Sums of squares for a spin-½ chain with XIZ and XX terms

Each site n ∈ ℤ has a spin ½, with Pauli matrices Xₙ, Yₙ, Zₙ, and

H = Σₙ [XₙZₙ₊₂ + 2 XₙXₙ₊₁].

Bound the ground-state energy per site, e, by writing H as a constant plus squares.

Bounds are rounded outwards (lower ones down, upper ones up). Gaps come from the printed numbers.

Term by term, e ≥ −3. Anticommuting terms do better: (X₁Z₃ + 2X₂X₃)² = 5, so e ≥ −√5 ≥ −2.237.

A square A†A has a nonnegative mean, and a Pauli string's lies in [−1, 1]. Write ≃ for equality once summed over translates.
A = 10 − 2X₁Z₂ + Z₁Z₂ + 9X₂X₃ + 2X₂Z₃ + 5X₁Z₃ has A†A = 215 + 20X₁X₂ − 40X₁Z₂ + 20Z₁Z₂ + 180X₂X₃ + 40X₂Z₃ − 20Z₂Z₃ + 100X₁Z₃ ≃ 215 + 200X₁X₂ + 100X₁Z₃.
The summand of H is then ≃ 0.01 A†A − 2.15, so e ≥ −2.15.

Matrix-product states of bond dimension χ give e ≤ −2.1211 (χ = 2) and −2.122636 (χ = 4 to 32). The best product state found has −2.118034, which puts the correlation energy at about 0.004602. Gaps to −2.122636 below are fractions of that.

A semidefinite program finds the best squares built from all strings, of limited length, in a window of sites, with leftover terms of H bounded by their size:

most factors | most sites spanned | window | strings | e ≥ | gap | time
1 | 1 | 4 | 13 | −2.599 | 104× | 0.01 s
1 | 1 | 12 | 37 | −2.599 | 104× | 0.02 s
2 | 2 | 4 | 40 | −2.136 | 290% | 0.02 s
2 | 2 | 10 | 112 | −2.1273 | 101% | 0.09 s
2 | 3 | 6 | 100 | −2.1247 | 45% | 0.08 s
3 | 3 | 4 | 112 | −2.136 | 290% | 0.04 s
3 | 3 | 6 | 208 | −2.12278 | 3.1% | 0.4 s
2 | 3 | 10 | 184 | −2.1243 | 36% | 0.8 s
3 | 3 | 8 | 304 | −2.122691 | 1.2% | 4 s
3 | 4 | 6 | 397 | −2.122690 | 1.2% | 4 s

So −2.122690 ≤ e ≤ −2.122636. The lower bound comes from the row (3, 4, 6), by a separate certificate that is not printed.

uncertified mean | best row's optimum | trial state
XₙZₙ₊₂ | −0.240 | −0.240
XₙXₙ₊₁ | −0.941 | −0.941